Density-matrix conditions for a C₁₀H₁₀ hydrocarbon with one square in the Hubbard model

The molecule is C₁₀H₁₀, with the SMILES C=CC(C=C)=CC1=CC=C1. Its 10 carbons, numbered in that order, have one π orbital each, and the 10 bonds are 1–2–3–4–5, 6–7–8–9–10, 3–6 and 7–10. The Hamiltonian is H = −t Σ hᵢⱼ + U Σ nᵢ↑nᵢ↓, where hᵢⱼ = Σσ (c†ᵢσ cⱼσ + h.c.) hops along a bond. Here t = 1 and U = 3, so energies are in units of t.

We bound E₀, the lowest energy of this finite lattice model with 10 π electrons and any spin, by minimizing ⟨H⟩ under conditions that every two-electron density matrix obeys. The dual solutions are verified in interval arithmetic.

Bounds are rounded outwards (lower ones down, upper ones up, after a tiny safety margin that can shift even round values). Gaps, gains and their percentages come from the printed numbers.

The Hückel levels are ±2.236, ±1.848, ±1, ±0.765 and 0 (twice), so 10 free electrons leave an open shell, with two in the two orbitals at 0. The best determinant found, which breaks spin symmetry with |n↑ − n↓| up to 0.77, gives E₀ ≤ −5.653 and a Lanczos vector of spin 0 over 63,504 determinants gives E₀ ≤ −6.546, a correlation energy of 0.893.

Averaged over spin rotations and the four permutations of the atoms that preserve H, the one- and two-electron density matrices have 1085 distinct entries, which fix ⟨H⟩ and are tied by ⟨Σnᵢ⟩ = 10 and ⟨c†c(Σnᵢ − 10)⟩ = 0. Condition D asks for ⟨A†A⟩ ≥ 0 for every combination A of products cc, which gives blocks of 55 singlet and 45 triplet pairs. Alone, it lets all 45 electron pairs take the ground state of two electrons with the one-body terms divided by 9. That energy is at least −0.4576 for a singlet and −0.4538 for a triplet, so E₀ ≥ 45×(−0.4576) = −20.5920. This puts 7.42 electrons in one orbital.

Q does the same for c†c†, and G for c†c less a constant, with 100 charge and 100 spin operators. T1 and T2 ask for ⟨A†A + AA†⟩ ≥ 0 with A made of ccc or of c†cc, in which three-electron terms cancel; T2 has 1000 spin-½ and 450 spin-3/2 operators. Symmetry splits the blocks further.

conditions | largest block | seconds | E₀ ≥ | gap/correlation energy
DQ | 32 | 1.5 | −8.530 | 222%
DG | 54 | 3.6 | −6.865 | 36%
DQG | 54 | 4.3 | −6.818 | 30%
DQG + T1 | 147 | 16 | −6.652 | 12%
DQG + T2 terms within a bond | 54 | 4.5 | −6.818 | 30%
DQG + T2 terms on any two atoms | 148 | 7.9 | −6.697 | 17%
DQG + T1 + T2 | 448 | 190 | −6.604 | 6.5%

The optima found violate the missing conditions by these lowest eigenvalues, for A with a unit vector of coefficients over distinct products of spin orbitals.

optimum | Q (singlet, triplet) | G (charge, spin) | T1 (spin ½, 3/2) | T2 (spin ½, 3/2)
D | −3.9, −3.9 | −16, −30 | −4.0, −4.0 | −30, −30
DQ | imposed | −0.65, −0.45 | −0.17, −0.067 | −0.65, −0.53
DG | −0.065, −0.0070 | imposed | −0.081, −0.033 | −0.10, −0.046
DQG | imposed | imposed | −0.036, −0.026 | −0.046, −0.043
DQG + T1 | imposed | imposed | imposed | −0.013, −0.013

A most violated T2 operator at the DQG optimum has 1%, 60% and 39% of its weight on one, two and three atoms. Of the 0.214 that T1 and T2 gain together, T1 alone brings 78% and T2 within bonds 0%. Taking one block out of DQG lowers its unrounded bound by 0.255 for G's spin block, 0.101 for G's charge block, 0.044 for D's singlets and 0.044 for Q's singlets, and by under 0.001 for D's triplets or Q's triplets. Some of the uncertified optimal moments compare with the symmetry-averaged trial state's as follows.

moment | DQ | DQG | all five | trial state
⟨n₁↑n₁↓⟩ | 0.058 | 0.091 | 0.097 | 0.100
⟨n₂↑n₂↓⟩ | 0.067 | 0.123 | 0.128 | 0.130
⟨n₃↑n₃↓⟩ | 0.064 | 0.125 | 0.143 | 0.147
⟨n₆↑n₆↓⟩ | 0.073 | 0.118 | 0.128 | 0.133
⟨n₇↑n₇↓⟩ | 0.066 | 0.121 | 0.129 | 0.132
⟨h₁₂⟩ | 1.551 | 1.379 | 1.414 | 1.441
⟨h₂₃⟩ | 0.793 | 0.861 | 0.824 | 0.795
⟨h₃₆⟩ | 1.063 | 1.024 | 1.079 | 1.119
⟨h₆₇⟩ | 1.173 | 1.087 | 1.054 | 1.021
⟨h₇₈⟩ | 0.697 | 0.759 | 0.761 | 0.767
⟨S₁·S₂⟩ | −1.073 | −0.477 | −0.473 | −0.485
⟨S₂·S₃⟩ | −0.346 | −0.197 | −0.166 | −0.146
⟨S₃·S₆⟩ | −0.555 | −0.256 | −0.275 | −0.289
⟨S₆·S₇⟩ | −0.653 | −0.296 | −0.272 | −0.250
natural occupation 4 | 1.883 | 1.750 | 1.738 | 1.745
natural occupation 5 | 1.000 | 1.000 | 1.000 | 1.000
natural occupation 6 | 1.000 | 1.000 | 1.000 | 1.000
natural occupation 7 | 0.117 | 0.250 | 0.262 | 0.255

As U varies, the first three rungs give these lower bounds.

U | best determinant | trial spin | E₀ ≤ | DQ | DG | DQG | last gap/correlation energy
−4 | −24.535 | 0 | −25.526 | −180.001 | −25.954 | −25.876 | 35%
1 | −9.406 | 0 | −9.582 | −10.160 | −9.651 | −9.637 | 31%
2 | −7.281 | 0 | −7.876 | −9.225 | −8.074 | −8.040 | 28%
4 | −4.535 | 0 | −5.526 | −7.975 | −5.931 | −5.878 | 36%
8 | −2.438 | 0 | −3.264 | −6.470 | −3.745 | −3.706 | 54%
16 | −1.242 | 0 | −1.732 | −4.864 | −2.106 | −2.092 | 73%